Positive operators on three qubits: is AB + BA ≥ 0?

X, Y, Z are Pauli matrices, and a string is a product of them. Show that A and B are nonnegative, and decide whether AB + BA ≥ 0, as it would be for numbers.
  (a) A = 7 − 3X₁Z₂ + X₃ + 4Y₂Y₃; B = 8 − X₁Z₂ − 3Z₃ − 4Z₁Z₃
  (b) A = 5 + X₁Z₂ + 3X₃ − Y₂Y₃; B = 6 − 2X₁Z₂ + 3Z₃ − Z₁Z₃
  (c) A = 3 − X₁Z₂ − X₃ + Y₂Y₃; B = 6 − 3X₁Z₂ − Z₃ + 4Z₁Z₃
  (d) A = 8 − 2X₁Z₂ + 4X₃ + 4Y₂Y₃; B = 6 − 3X₁Z₂ − 2Z₃ + Z₁Z₃

Bounds are rounded outwards (lower ones down, upper ones up).

(a) A sum Σ aP of mutually anticommuting strings squares to Σ a², so it is at least −√(Σ a²). Splitting the terms into such groups,
  −3X₁Z₂ + 4Y₂Y₃ ≥ −√(9 + 16) = −5
  X₃ ≥ −1
and A ≥ 1. Likewise
  −X₁Z₂ − 4Z₁Z₃ ≥ −√(1 + 16) = −√17
  −3Z₃ ≥ −3
and B ≥ 5 − √17 ≥ 0.87. If A and B commuted, that would settle it. But AB − BA = −24iY₁Z₂Z₃ + 6iY₃ + 8iZ₁Y₃ − 8iX₁X₂Y₃ − 24iY₂X₃ − 32iZ₁Y₂X₃.

Anticommuting pairs drop out of the symmetric product: AB + BA = 118 + 18X₁Z₂Z₃ − 62X₁Z₂ − 2X₁Z₂X₃ + 16X₃ + 64Y₂Y₃ − 42Z₃ − 56Z₁Z₃. The question is whether M = AB + BA = 118 + 2H is nonnegative, where H = 9X₁Z₂Z₃ − 31X₁Z₂ − X₁Z₂X₃ + 8X₃ + 32Y₂Y₃ − 21Z₃ − 28Z₁Z₃.

Take the state (unnormalized, with Z = 1 on ↑):
  6|↑↑↑⟩ − 2|↑↑↓⟩ + 5|↑↓↑⟩ + |↑↓↓⟩ + 2|↓↑↑⟩ − |↓↑↓⟩ − |↓↓↑⟩ on sites 1, 2 and 3, with ⟨X₃⟩ = ⟨X₁Z₂X₃⟩ = −1/4, ⟨Z₃⟩ = 5/6, ⟨X₁Z₂⟩ = 19/36, ⟨Z₁Z₃⟩ = 13/18, ⟨Y₂Y₃⟩ = −5/12, ⟨X₁Z₂Z₃⟩ = 5/12
This gives ⟨H⟩ = 9·(5/12) − 31·(19/36) + 1/4 + 8·(−1/4) + 32·(−5/12) − 21·(5/6) − 28·(13/18) = −785/12 ≤ −65.4166. Then ⟨M⟩ = 118 + 2·(−785/12) = −77/6 ≤ −12.8333, so the inequality is false. M's least eigenvalue (uncertified) is about −13.408.

(b) Grouping the terms,
  3X₃ − Y₂Y₃ ≥ −√(9 + 1) = −√10
  X₁Z₂ ≥ −1
and A ≥ 4 − √10 ≥ 0.83. Likewise
  −2X₁Z₂ − Z₁Z₃ ≥ −√(4 + 1) = −√5
  3Z₃ ≥ −3
and B ≥ 3 − √5 ≥ 0.76. But AB − BA = 2iY₁Z₂Z₃ − 18iY₃ + 6iZ₁Y₃ + 4iX₁X₂Y₃ − 6iY₂X₃ + 2iZ₁Y₂X₃.

Now AB + BA = 56 + 6X₁Z₂Z₃ − 8X₁Z₂ − 12X₁Z₂X₃ + 36X₃ − 12Y₂Y₃ + 30Z₃ − 10Z₁Z₃. The question is whether M = AB + BA = 56 + 2H is nonnegative, where H = 3X₁Z₂Z₃ − 4X₁Z₂ − 6X₁Z₂X₃ + 18X₃ − 6Y₂Y₃ + 15Z₃ − 5Z₁Z₃.

Take the state:
  2|↑↑↓⟩ + |↑↓↑⟩ − 2|↓↑↑⟩ + 7|↓↑↓⟩ + 3|↓↓↑⟩ − 5|↓↓↓⟩ on sites 1, 2 and 3, with ⟨X₃⟩ = −29/46, ⟨Z₃⟩ = −16/23, ⟨X₁Z₂⟩ = 11/46, ⟨Z₁Z₃⟩ = 29/46, ⟨Y₂Y₃⟩ = 13/46, ⟨X₁Z₂X₃⟩ = 1/46, ⟨X₁Z₂Z₃⟩ = −17/46
This gives ⟨H⟩ = 3·(−17/46) − 4·(11/46) − 6·(1/46) + 18·(−29/46) − 6·(13/46) + 15·(−16/23) − 5·(29/46) = −663/23 ≤ −28.8260. Then ⟨M⟩ = 56 + 2·(−663/23) = −38/23 ≤ −1.6521, so the inequality is false. M's least eigenvalue is about −1.917.

(c) Grouping the terms,
  −X₃ + Y₂Y₃ ≥ −√(1 + 1) = −√2
  −X₁Z₂ ≥ −1
and A ≥ 2 − √2 ≥ 0.58. Likewise
  −3X₁Z₂ + 4Z₁Z₃ ≥ −√(9 + 16) = −5
  −Z₃ ≥ −1
and B ≥ 0. But AB − BA = 8iY₁Z₂Z₃ − 2iY₃ + 8iZ₁Y₃ − 6iX₁X₂Y₃ − 2iY₂X₃ + 8iZ₁Y₂X₃.

Now AB + BA = 42 + 2X₁Z₂Z₃ − 30X₁Z₂ + 6X₁Z₂X₃ − 12X₃ + 12Y₂Y₃ − 6Z₃ + 24Z₁Z₃. The question is whether M = AB + BA = 42 + 2H is nonnegative, where H = X₁Z₂Z₃ − 15X₁Z₂ + 3X₁Z₂X₃ − 6X₃ + 6Y₂Y₃ − 3Z₃ + 12Z₁Z₃.

Take the state:
  3|↑↓↑⟩ + 2|↑↓↓⟩ − |↓↑↑⟩ + |↓↑↓⟩ − 7|↓↓↑⟩ − 2|↓↓↓⟩ on sites 1, 2 and 3, with ⟨X₃⟩ = 19/34, ⟨Z₃⟩ = ⟨X₁Z₂⟩ = 25/34, ⟨Z₁Z₃⟩ = −10/17, ⟨Y₂Y₃⟩ = −9/34, ⟨X₁Z₂X₃⟩ = 10/17, ⟨X₁Z₂Z₃⟩ = 1/2
This gives ⟨H⟩ = 1/2 − 15·(25/34) + 3·(10/17) − 6·(19/34) + 6·(−9/34) − 3·(25/34) + 12·(−10/17) = −781/34 ≤ −22.9705. Then ⟨M⟩ = 42 + 2·(−781/34) = −67/17 ≤ −3.9411, so the inequality is false. M's least eigenvalue is about −4.078.

(d) Grouping the terms,
  4X₃ + 4Y₂Y₃ ≥ −√(16 + 16) = −4√2
  −2X₁Z₂ ≥ −2
and A ≥ 6 − 4√2 ≥ 0.34. Likewise
  −3X₁Z₂ + Z₁Z₃ ≥ −√(9 + 1) = −√10
  −2Z₃ ≥ −2
and B ≥ 4 − √10 ≥ 0.83. But AB − BA = 4iY₁Z₂Z₃ + 16iY₃ − 8iZ₁Y₃ − 24iX₁X₂Y₃ − 16iY₂X₃ + 8iZ₁Y₂X₃.

Now AB + BA = 108 + 8X₁Z₂Z₃ − 72X₁Z₂ − 24X₁Z₂X₃ + 48X₃ + 48Y₂Y₃ − 32Z₃ + 16Z₁Z₃. The question is whether M = AB + BA = 108 + 8H is nonnegative, where H = X₁Z₂Z₃ − 9X₁Z₂ − 3X₁Z₂X₃ + 6X₃ + 6Y₂Y₃ − 4Z₃ + 2Z₁Z₃.

Take the state:
  4|↑↑↑⟩ − 2|↑↑↓⟩ + 2|↑↓↑⟩ + 5|↓↑↑⟩ − |↓↑↓⟩ − 2|↓↓↑⟩ + 2|↓↓↓⟩ on sites 1, 2 and 3, with ⟨X₃⟩ = −17/29, ⟨Z₃⟩ = 20/29, ⟨X₁Z₂⟩ = 26/29, ⟨Z₁Z₃⟩ = −4/29, ⟨Y₂Y₃⟩ = −12/29, ⟨X₁Z₂X₃⟩ = −18/29, ⟨X₁Z₂Z₃⟩ = 22/29
This gives ⟨H⟩ = 22/29 − 9·(26/29) − 3·(−18/29) + 6·(−17/29) + 6·(−12/29) − 4·(20/29) + 2·(−4/29) = −420/29 ≤ −14.4827. Then ⟨M⟩ = 108 + 8·(−420/29) = −228/29 ≤ −7.8620, so the inequality is false. M's least eigenvalue is about −8.383.